A Schur complement for the Ising model in a tilted field on a star with four arms

The bonds ⟨ij⟩ are 1–2, 1–3, 1–4, 1–5. With Pauli matrices, H = Σ J ZᵢZⱼ − Σ h Xᵢ − Σ b Zᵢ. Enclose the lowest eigenvalue E₀ for
  (a) J = 1; h = 4 on site 1 and 1 elsewhere; b = 2 on site 1 and 3 elsewhere
  (b) J = 2; h = 2 on site 1 and 4 elsewhere; b = 2 on site 1 and 3 elsewhere
  (c) J = −1; h = 4 on site 1 and 1 elsewhere; b = 1 on site 1 and 3 elsewhere

Bounds, including intermediate ones, are rounded outwards (lower ones down, upper ones up). Percentages come from the rounded numbers as printed.

(a) No off-diagonal element is positive, so by Perron–Frobenius some ground state is nonnegative and has every symmetry. Up to the site permutations (2 3 4 5) and (2 3), the amplitudes (with their weights) are ψ₁ on ↑↑↑↑↑ (1), ψ₂ on ↓↑↑↑↑ (1), ψ₃ on ↑↓↑↑↑ (4), ψ₄ on ↓↓↑↑↑ (4), ψ₅ on ↑↓↓↑↑ (6), ψ₆ on ↓↓↓↑↑ (6), ψ₇ on ↑↓↓↓↑ (4), ψ₈ on ↓↓↓↓↑ (4), ψ₉ on ↑↓↓↓↓ (1), ψ₁₀ on ↓↓↓↓↓ (1). The weight w counts the configurations that share an amplitude. H is symmetric for the squared norm Σ wψ², and ⟨H⟩ = Σ wψ(Hψ)/Σ wψ². On the amplitudes, H acts as
  (Hψ)₁ = −10ψ₁ − 4ψ₂ − 4ψ₃
  (Hψ)₂ = −4ψ₁ − 14ψ₂ − 4ψ₄
  (Hψ)₃ = −ψ₁ − 6ψ₃ − 4ψ₄ − 3ψ₅
  (Hψ)₄ = −ψ₂ − 4ψ₃ − 6ψ₄ − 3ψ₆
  (Hψ)₅ = −2ψ₃ − 2ψ₅ − 4ψ₆ − 2ψ₇
  (Hψ)₆ = −2ψ₄ − 4ψ₅ + 2ψ₆ − 2ψ₈
  (Hψ)₇ = −3ψ₅ + 2ψ₇ − 4ψ₈ − ψ₉
  (Hψ)₈ = −3ψ₆ − 4ψ₇ + 10ψ₈ − ψ₁₀
  (Hψ)₉ = −4ψ₇ + 6ψ₉ − 4ψ₁₀
  (Hψ)₁₀ = −4ψ₈ − 4ψ₉ + 18ψ₁₀

Single out ψ₂, which has the lowest diagonal entry. Call its index a, and write Hₐₖ for the coefficient of ψₖ in (Hψ)ₐ. The block Q of the other amplitudes has no positive off-diagonal element. So for any positive vector u, it exceeds the diagonal matrix of the ratios dₖ = (Qu)ₖ/uₖ by a sum of squares. Eliminating those amplitudes then proves H ≥ E, if E is below every dₖ and Σₖ HₐₖHₖₐ/(dₖ − E) ≤ Hₐₐ − E. With u = (1, …, 1) the ratios are −14, −14, −13, −10, −6, −6, 2, −2, 10, and E = −18.47 passes:
  16/(−14 + 18.47) + 4/(−13 + 18.47) ≤ 4.3107 ≤ −14 + 18.47 = 4.47.

With u = (7, 2, 2, 1, 1, 1, 1, 1, 1) the ratios are −78/7, −15, −23/2, −12, −8, −6, 2, −2, 10, and E = −17.3 passes:
  16/(−78/7 + 17.3) + 4/(−23/2 + 17.3) ≤ 3.2883 ≤ −14 + 17.3 = 3.3.

For an upper bound, ψ = (18, 29, 3, 4, 1, 1, 0, 0, 0, 0) has Hψ = (−308, −494, −55, −68, −12, −10, −3, −3, 0, 0) and ⟨H⟩ = (−5544 − 14326 − 660 − 1088 − 72 − 60)/(324 + 841 + 36 + 64 + 6 + 6) ≤ −17.0321. Second-order perturbation theory, Hₐₐ − Σₖ HₐₖHₖₐ/(Hₖₖ − Hₐₐ), gives −14 − 4 − 1/2 = −18.5, provably too low.

Hence −17.3 ≤ E₀ ≤ −17.0321, a gap of 8.8% of the trial energy's depth below the best unsymmetrized configuration (at −14). Numerically (uncertified) E₀ ≈ −17.0618, so the lower bound has 89% of the slack.

(b) Now
  (Hψ)₁ = −6ψ₁ − 2ψ₂ − 16ψ₃
  (Hψ)₂ = −2ψ₁ − 18ψ₂ − 16ψ₄
  (Hψ)₃ = −4ψ₁ − 4ψ₃ − 2ψ₄ − 12ψ₅
  (Hψ)₄ = −4ψ₂ − 2ψ₃ − 8ψ₄ − 12ψ₆
  (Hψ)₅ = −8ψ₃ − 2ψ₅ − 2ψ₆ − 8ψ₇
  (Hψ)₆ = −8ψ₄ − 2ψ₅ + 2ψ₆ − 8ψ₈
  (Hψ)₇ = −12ψ₅ − 2ψ₈ − 4ψ₉
  (Hψ)₈ = −12ψ₆ − 2ψ₇ + 12ψ₈ − 4ψ₁₀
  (Hψ)₉ = −16ψ₇ + 2ψ₉ − 2ψ₁₀
  (Hψ)₁₀ = −16ψ₈ − 2ψ₉ + 22ψ₁₀

Single out ψ₂. With u = (1, …, 1) the ratios are −22, −22, −22, −20, −16, −18, −6, −16, 4, and E = −28.57 passes:
  4/(−22 + 28.57) + 64/(−22 + 28.57) ≤ 10.3501 ≤ −18 + 28.57 = 10.57.

With u = (4, 3, 5, 2, 2, 2, 1, 2, 1) the ratios are −18, −62/3, −14, −24, −24, −17, −20, −15, 2, and E = −24.63 passes:
  4/(−18 + 24.63) + 64/(−14 + 24.63) ≤ 6.6241 ≤ −18 + 24.63 = 6.63.

For an upper bound, ψ = (5, 22, 3, 8, 2, 3, 1, 1, 1, 0) has Hψ = (−122, −534, −72, −194, −42, −70, −30, −26, −14, −18) and ⟨H⟩ = (−610 − 11748 − 864 − 6208 − 504 − 1260 − 120 − 104 − 14)/(25 + 484 + 36 + 256 + 24 + 54 + 4 + 4 + 1) = −893/37 ≤ −24.1351. Second-order perturbation theory gives −18 − 1/3 − 32/5 ≈ −24.733, provably too low.

Hence −24.63 ≤ E₀ ≤ −24.1351, a gap of 8.1% of the trial energy's depth below the best unsymmetrized configuration (at −18). Numerically E₀ ≈ −24.1681, so the lower bound has 93% of the slack.

(c) Now
  (Hψ)₁ = −17ψ₁ − 4ψ₂ − 4ψ₃
  (Hψ)₂ = −4ψ₁ − 7ψ₂ − 4ψ₄
  (Hψ)₃ = −ψ₁ − 9ψ₃ − 4ψ₄ − 3ψ₅
  (Hψ)₄ = −ψ₂ − 4ψ₃ − 3ψ₄ − 3ψ₆
  (Hψ)₅ = −2ψ₃ − ψ₅ − 4ψ₆ − 2ψ₇
  (Hψ)₆ = −2ψ₄ − 4ψ₅ + ψ₆ − 2ψ₈
  (Hψ)₇ = −3ψ₅ + 7ψ₇ − 4ψ₈ − ψ₉
  (Hψ)₈ = −3ψ₆ − 4ψ₇ + 5ψ₈ − ψ₁₀
  (Hψ)₉ = −4ψ₇ + 15ψ₉ − 4ψ₁₀
  (Hψ)₁₀ = −4ψ₈ − 4ψ₉ + 9ψ₁₀

Single out ψ₁. With u = (1, …, 1) the ratios are −11, −16, −11, −9, −7, −1, −3, 7, 1, and E = −19.93 passes:
  16/(−11 + 19.93) + 4/(−16 + 19.93) ≤ 2.8096 ≤ −17 + 19.93 = 2.93.

With u = (4, 2, 1, 1, 1, 1, 1, 1, 1) the ratios are −8, −25/2, −18, −11, −7, −1, −3, 7, 1, and E = −19.06 passes:
  16/(−8 + 19.06) + 4/(−25/2 + 19.06) ≤ 2.0565 ≤ −17 + 19.06 = 2.06.

For an upper bound, ψ = (17, 6, 2, 1, 0, 0, 0, 0, 0, 0) has Hψ = (−321, −114, −39, −17, −4, −2, 0, 0, 0, 0) and ⟨H⟩ = (−5457 − 684 − 312 − 68)/(289 + 36 + 16 + 4) = −6521/345 ≤ −18.9014. Second-order perturbation theory gives −17 − 8/5 − 1/2 = −19.1, provably too low.

Hence −19.06 ≤ E₀ ≤ −18.9014, a gap of 8.3% of the trial energy's depth below the best unsymmetrized configuration (at −17). Numerically E₀ ≈ −18.9299, so the lower bound has 82% of the slack.